20 particles with the screened vortex repulsion K₀(2r) in a periodic 2D cell

20 identical classical particles lie in a periodic cell of area 20, which is a rhombus with cos γ = 1/4. They and their images interact by v(r) = K₀(2r). Enclose e₀, the least value of the energy per particle e.

Bounds, including those on the frustration, are rounded outwards (lower ones down, upper ones up). Gaps come from the printed bounds.

The edges are 4.545, 4.545, and the wave exp(2πik·x) with indices (n₁ n₂) has k² = q/38.73, where q = 2n₁² + 2n₂² − n₁n₂. Take Ewald's split v = s + w with s = ∫ exp(−τr²) exp(−1/τ) dτ/(2τ) over τ > π, and let a hat denote the Fourier transform. Then e = b + ½ Σ s(r) + ½ Σ m ŵ(k). The first sum is over a particle's partners and images, averaged over particles, and the second over k ≠ 0, with m = |Σ exp(2πik·x)|²/400. The constant is b = [ŵ(0) − w(0)]/2 = 0.355735. Both sums are nonnegative, so e₀ ≥ 0.3557.

A Bravais lattice fits if its reciprocal basis has integer indices with determinant ±20. The best found are:
basis | q | first three r (partners) | ½ Σ s | ½ Σ m ŵ | e, at most
(3 4) (2 −4) | 38, 48 | 0.991 (2), 1.113 (2), 1.136 (2) | 0.00753 | 0.00811 | 0.37138
(4 0) (3 5) | 32, 53 | 0.909 (2), 1.17 (2), 1.213 (2) | 0.01022 | 0.01111 | 0.37707
(2 4) (5 0) | 32, 50 | 0.909 (2), 1.136 (2), 1.265 (2) | 0.01031 | 0.01121 | 0.37726
(3 −2) (4 4) | 32, 48 | 0.909 (2), 1.113 (2), 1.325 (2) | 0.01044 | 0.01135 | 0.37753
None of 304 numerical descents beats the first.

Following Delsarte and Yudin, move a function g(x) = Σ g_k cos(2πk·x)/20 from the first sum to the second. Both stay nonnegative if g lies below s summed over images and g_k ≥ −ŵ(k), and the bound rises by [g₀ − g(0)]/2. Linear programs find g, and Taylor bounds on boxes prove the inequality. Gaps are relative to the 0.0156 between b and the upper bound. Unused waves have g_k = 0, so their ½ Σ m ŵ is dropped, which is listed for the best trial on the same scale. The relaxed (dual) optimum can give an unused wave an impossible m ≤ −0.002, and the first with k² < 5.5 is named.
q up to | waves | lower bound | gap | dropped | violated | seconds
12 | 22 | 0.3585 | 83% | 52% | m(3 1) = −0.19 | 0.1
23 | 40 | 0.36185 | 61% | 52% | m(3 3) = −0.46 | 0.1
38 | 66 | 0.36367 | 49% | 21% | m(5 −1) = −0.29 | 0.3
83 | 138 | 0.37032 | 6.8% | under 0.1% | m(6 −2) = −0.17 | 0.2
128 | 218 | 0.37049 | 5.7% | under 0.1% | m(8 5) = −0.16 | 0.8
192 | 320 | 0.37050 | 5.6% | under 0.1% | m(9 7) = −0.022 | 0.6
So 0.37050 ≤ e₀ ≤ 0.37138.

Some waves of the best certificate, with m averaged over those related by symmetry (uncertified; 0 means zero within the solvers' tolerance):
indices | number | q | k | ŵ | ŵ + g_k | m, relaxed | m, trial
(1 0) | 4 | 2 | 0.227 | 0.643 | 0.638 | 0 | 0
(1 1) | 2 | 3 | 0.278 | 0.508 | 0.500 | 0 | 0
(1 −1) | 2 | 5 | 0.359 | 0.335 | 0.326 | 0 | 0
(3 3) | 2 | 27 | 0.835 | 0.0162 | 0.00638 | 0 | 0
(4 1) | 4 | 30 | 0.880 | 0.0116 | 0.00262 | 0 | 0
(3 −2) | 4 | 32 | 0.909 | 0.00931 | 0.0013 | 0 | 0
(4 0) | 4 | 32 | 0.909 | 0.00931 | 0.00167 | 0 | 0
(4 2) | 4 | 32 | 0.909 | 0.00931 | 0.0011 | 0 | 0
(4 −1) | 4 | 38 | 0.991 | 0.00490 | 0 | 0.17 | 0
(4 3) | 4 | 38 | 0.991 | 0.00490 | 0 | 0.16 | 0.50
(3 −3) | 2 | 45 | 1.078 | 0.00238 | 0 | 0.53 | 0
(5 1) | 4 | 47 | 1.102 | 0.00195 | 0 | 0.12 | 0
(4 −2) | 4 | 48 | 1.113 | 0.00176 | 0 | 0.094 | 0.50
(4 4) | 2 | 48 | 1.113 | 0.00176 | 0 | 0.15 | 0
(5 2) | 4 | 48 | 1.113 | 0.00176 | 0 | 0.48 | 0
(5 0) | 4 | 50 | 1.136 | 0.00144 | 0 | 0.16 | 0.50
(5 3) | 4 | 53 | 1.170 | 0.00107 | 0.00029 | 0 | 0
(5 −1) | 4 | 57 | 1.213 | 0.000722 | 0.00014 | 0 | 0
(4 −3) | 4 | 62 | 1.265 | 0.000445 | 0.00080 | 0 | 0
(5 4) | 4 | 62 | 1.265 | 0.000445 | 0.00062 | 0 | 0
Over all waves, and from unrounded values, the trial's ½ Σ (ŵ + g_k) m is 2% of the gap, and its pairs' s − g is the rest.

The infinite triangular crystal has e = 0.36994. This cell provably frustrates it, by between 0.00056 and 0.0015 per particle.